A sum of squares for three coupled anharmonic coordinates

(a) A particle in three dimensions has H = −∇² + V with V = x⁴/2 + 9z⁴ − xy/4 − xz + 2y² + z² (ħ²/2m = 1). E₀ is its lowest energy. Enclose E₀ between a sum of squares and a Gaussian.
(b) As in (a), with V = 4x⁴ + 9z⁴ − xy/4 − xz + 2y² + z².
(c) As in (a), with V = 9x⁴ + 9z⁴ − xy/4 − xz + 2y² + z².

Bounds are rounded outwards (lower ones down, upper ones up). Gaps and percentages come from the rounded numbers as printed.

(a) For any real vector field W, H = ΣAᵢ†Aᵢ + U with Aᵢ = ∂ᵢ + Wᵢ and U = V + div W − |W|². So E₀ ≥ min U.

W = (x, y, z) has div W = 3 and |W|² = x² + y² + z², so
  U = x⁴/2 + 9z⁴ − x² − xy/4 − xz + y² + 3
    = (1/2)(x² − z² − 5/4)² + (17/2)(z² − 7/68)² + (xz − 1/4)² + (1/4)(x − y/2 − z)² + (15/16)(y − 2z/15)² + 7z²/30 + 281/136
and E₀ ≥ 281/136 > 2.06.

W = (2x/3, 4y/3, 2z) has div W = 4 and |W|² = 4x²/9 + 16y²/9 + 4z², so
  U = x⁴/2 + 9z⁴ − 4x²/9 − xy/4 − xz + 2y²/9 − 3z² + 4
    = (1/2)(x² − z² − 29/45)² + (17/2)(z² − 173/765)² + (xz − 2/5)² + (1/5)(x − 5y/8 − z/2)² + (83/576)(y − 36z/83)² + 51z²/415 + 1359/425
and E₀ ≥ 1359/425 > 3.19.

Upper bound. Let ψ² be Gaussian with covariance C = [[α, κ, λ], [κ, β, ν], [λ, ν, δ]] and mean 0, so that its kinetic energy is tr C⁻¹/4. Here ⟨V⟩ = 3α²/2 + 27δ² − κ/4 − λ + 2β + δ. With α = 1/2, β = 1/3, δ = 1/6, κ = 0, λ = 0 and ν = 0, E₀ ≤ (1/2 + 3/4 + 3/2) + (3/8 + 3/4 + 2/3 + 1/6) = 113/24 < 4.71.

So 3.19 ≤ E₀ ≤ 4.71, a gap of 33% of the zero-point energy (4.64). Numerically (uncertified) E₀ ≈ 4.620. On the same scale the lower bounds 2.06 and 3.19 miss it by 55% and 31%, and the upper by 1.9%.

(b) W = (7x/5, 7y/5, 7z/5) has div W = 21/5 and |W|² = 49x²/25 + 49y²/25 + 49z²/25, so
  U = 4x⁴ + 9z⁴ − 49x²/25 − xy/4 − xz + y²/25 − 24z²/25 + 21/5
    = 4(x² − z²/10 − 8/25)² + (224/25)(z² − 9/80)² + (4/5)(xz − 1/8)² + (3/5)(x − 5y/24 − 2z/3)² + (67/4800)(y − 400z/67)² + 12z²/335 + 7329/2000
and E₀ ≥ 7329/2000 > 3.66.

W = (5x/3, 4y/3, 2z) has div W = 5 and |W|² = 25x²/9 + 16y²/9 + 4z², so
  U = 4x⁴ + 9z⁴ − 25x²/9 − xy/4 − xz + 2y²/9 − 3z² + 5
    = 4(x² − z²/16 − 109/288)² + (575/64)(z² − 85/414)² + (1/2)(xz − 1/2)² + (1/4)(x − y/2 − z)² + (23/144)(y − 18z/23)² + 7z²/46 + 6497/1656
and E₀ ≥ 6497/1656 > 3.92.

Upper bound. Here ⟨V⟩ = 12α² + 27δ² − κ/4 − λ + 2β + δ. With α = 1/4, β = 1/3, δ = 1/6, κ = 1/150, λ = 1/150 and ν = 0, E₀ ≤ (625/624 + 1873/2496 + 937/624) + (3/4 + 3/4 − 1/600 − 1/150 + 2/3 + 1/6) = 23207/4160 < 5.58.

So 3.92 ≤ E₀ ≤ 5.58, a gap of 30% of the zero-point energy (5.47). Numerically (uncertified) E₀ ≈ 5.469. On the same scale the lower bounds 3.66 and 3.92 miss it by 33% and 28%, and the upper by 2.0%.

(c) W = (4x/3, 4y/3, 4z/3) has div W = 4 and |W|² = 16x²/9 + 16y²/9 + 16z²/9, so
  U = 9x⁴ + 9z⁴ − 16x²/9 − xy/4 − xz + 2y²/9 − 7z²/9 + 4
    = 9(x² − 25/162)² + 9(z² − 8/81)² + (x − y/8 − z/2)² + (119/576)(y − 36z/119)² + 87z²/119 + 10783/2916
and E₀ ≥ 10783/2916 > 3.69.

W = (2x, 4y/3, 2z) has div W = 16/3 and |W|² = 4x² + 16y²/9 + 4z², so
  U = 9x⁴ + 9z⁴ − 4x² − xy/4 − xz + 2y²/9 − 3z² + 16/3
    = 9(x² − z²/27 − 13/54)² + (728/81)(z² − 155/728)² + (2/3)(xz − 1/4)² + (1/3)(x − 3y/8 − z)² + (101/576)(y − 72z/101)² + 74z²/303 + 397/91
and E₀ ≥ 397/91 > 4.36.

Upper bound. Here ⟨V⟩ = 27α² + 27δ² − κ/4 − λ + 2β + δ. With α = 1/6, β = 1/3, δ = 1/6, κ = 0, λ = 0 and ν = 0, E₀ ≤ (3/2 + 3/4 + 3/2) + (3/4 + 3/4 + 2/3 + 1/6) = 73/12 < 6.09.

So 4.36 ≤ E₀ ≤ 6.09, a gap of 29% of the zero-point energy (5.99). Numerically (uncertified) E₀ ≈ 5.993. On the same scale the lower bounds 3.69 and 4.36 miss it by 38% and 27%, and the upper by 1.6%.